A sum of squares for free fermions on two triangles that share a side

The c are fermion operators, and n = c†c. There are N particles. Enclose the lowest eigenvalue E₀ of
  (a) H = n₂ + n₃ − (2c†₁c₂ − 2c†₁c₃ + 2c†₂c₃ − 2c†₂c₄ + 2c†₃c₄ + h.c.); N = 2
  (b) H = 2n₂ + 2n₃ − (c†₁c₂ + c†₁c₃ + c†₂c₃ − c†₂c₄ + c†₃c₄ + h.c.); N = 2

Bounds are rounded outwards (lower ones down, upper ones up). Unless stated otherwise, percentages come from the rounded numbers as printed.

(a) The aim is to write the energy as a constant plus squares A†A, whose means cannot be negative. H is unchanged by complex conjugation and the site permutation (1 4)(2 3). Average the ground state over the group that these generate, and write ≃ between operators that then have equal means. Then H ≃ 2n₂ − 8c†₁c₂ + 8c†₁c₃ − 4c†₂c₃. Take
  A₁ = 2c₁ − 3c₂ + 3c₃ − 2c₄
    A₁†A₁ = 4n₁ + 9n₂ + 9n₃ + 4n₄ − (6c†₁c₂ − 6c†₁c₃ + 4c†₁c₄ + 9c†₂c₃ − 6c†₂c₄ + 6c†₃c₄ + h.c.) ≃ 8n₁ + 18n₂ − 24c†₁c₂ + 24c†₁c₃ − 8c†₁c₄ − 18c†₂c₃
  A₂ = 2c†₁ + 3c†₂ − 2c†₄
    A₂†A₂ = 17 − 4n₁ − 9n₂ − 4n₄ − (6c†₁c₂ − 4c†₁c₄ − 6c†₂c₄ + h.c.) ≃ 17 − 8n₁ − 9n₂ − 12c†₁c₂ + 12c†₁c₃ + 8c†₁c₄
Let W = 2A₁†A₁ + 2A₂†A₂, and compare it with the energy term by term:
operator | coefficient in W | in 9H
c†₁c₂ | 2·(−24) + 2·(−12) = −72 | −72
c†₁c₃ | 2·24 + 2·12 = 72 | 72
c†₂c₃ | 2·(−18) = −36 | −36
n₂ | 2·18 + 2·(−9) = 18 | 18
n₁ | 2·8 + 2·(−8) = 0 | 0
c†₁c₄ | 2·(−8) + 2·8 = 0 | 0
1 | 2·17 = 34 | 0
So 9H ≃ W − 34. As ⟨W⟩ ≥ 0, E₀ ≥ −34/9 ≥ −3.7778.

For an upper bound, take the state (unnormalized; a ket lists its sites' occupations, and its own creation operators stand in the order of those sites):
  3|1100⟩ + 3|1010⟩ + 4|0110⟩ + 3|0101⟩ + 3|0011⟩ on sites 1, 2, 3 and 4, with ⟨c†₁c₂⟩ = ⟨c†₃c₄⟩ = 3/13, ⟨c†₁c₃⟩ = ⟨c†₂c₄⟩ = −3/13, ⟨c†₂c₃⟩ = 9/26, ⟨n₂⟩ = ⟨n₃⟩ = 17/26
This gives −8·(3/13) + 8·(−3/13) − 4·(9/26) = −66/13 from the hopping and 2·(17/26) = 17/13 from the site terms. So ⟨H⟩ = −49/13 ≤ −3.7692.

Hence −3.7778 ≤ E₀ ≤ −3.7692, a gap of 0.17% of the energy that the trial state gains by hopping (5.077). Numerically (uncertified) E₀ ≈ −3.77200, so the lower bound has 67% of the slack. Of the unrounded lower bound's slack in the ground state, in shares rounded to add up, the squares in turn hold 32%, 68%.

(b) H is unchanged by complex conjugation. Average the ground state over the group that this generates, and write ≃ between operators that then have equal means. Then H ≃ 2n₂ + 2n₃ − 2c†₁c₂ − 2c†₁c₃ − 2c†₂c₃ + 2c†₂c₄ − 2c†₃c₄. Take
  A₁ = c₁ − c₂ − c₃
    A₁†A₁ = n₁ + n₂ + n₃ − (c†₁c₂ + c†₁c₃ − c†₂c₃ + h.c.) ≃ n₁ + n₂ + n₃ − 2c†₁c₂ − 2c†₁c₃ + 2c†₂c₃
  A₂ = 9c₂ − 9c₃ + 5c₄
    A₂†A₂ = 81n₂ + 81n₃ + 25n₄ − (81c†₂c₃ − 45c†₂c₄ + 45c†₃c₄ + h.c.) ≃ 81n₂ + 81n₃ + 25n₄ − 162c†₂c₃ + 90c†₂c₄ − 90c†₃c₄
  A₃ = 2c†₁ + c†₂ + c†₃
    A₃†A₃ = 6 − 4n₁ − n₂ − n₃ − (2c†₁c₂ + 2c†₁c₃ + c†₂c₃ + h.c.) ≃ 6 − 4n₁ − n₂ − n₃ − 4c†₁c₂ − 4c†₁c₃ − 2c†₂c₃
  (Σn − 2) = −2 + n₁ + n₂ + n₃ + n₄, whose mean is 0
Let W = 39A₁†A₁ + A₂†A₂ + 3A₃†A₃ − 27(Σn − 2):
operator | in W | in 45H
c†₁c₂ | 39·(−2) + 3·(−4) = −90 | −90
c†₁c₃ | 39·(−2) + 3·(−4) = −90 | −90
c†₂c₃ | 39·2 − 162 + 3·(−2) = −90 | −90
c†₂c₄ | 90 | 90
c†₃c₄ | −90 | −90
n₂ | 39 + 81 + 3·(−1) − 27 = 90 | 90
n₃ | 39 + 81 + 3·(−1) − 27 = 90 | 90
n₁ | 39 + 3·(−4) − 27 = 0 | 0
n₄ | 25 − 27 = −2 | 0
1 | 3·6 − 27·(−2) = 72 | 0
So 45H ≃ W − 72 + 2n₄. As ⟨W⟩ ≥ 0 and products of n's have means in [0, 1] and the other terms in [−½, ½], E₀ ≥ −8/5 = −1.6.

For an upper bound, take the state:
  |1100⟩ − |1010⟩ − 4|1001⟩ − |0110⟩ − 2|0101⟩ − 2|0011⟩ on sites 1, 2, 3 and 4, with ⟨c†₁c₂⟩ = ⟨c†₁c₃⟩ = 1/3, ⟨c†₂c₃⟩ = 1/9, ⟨c†₂c₄⟩ = −2/9, ⟨c†₃c₄⟩ = ⟨n₂⟩ = ⟨n₃⟩ = 2/9
This gives −4·(1/3) − 2·(1/9) + 2·(−2/9) − 2·(2/9) = −22/9 from the hopping and 4·(2/9) = 8/9 from the site terms. So ⟨H⟩ = −14/9 ≤ −1.5555.

Hence −1.6 ≤ E₀ ≤ −1.5555, a gap of 1.8% of the energy that the trial state gains by hopping (2.444). Numerically E₀ ≈ −1.5616, so the lower bound has 86% of the slack. The squares hold 0%, under 1%, 0%, and the leftover terms over 99%.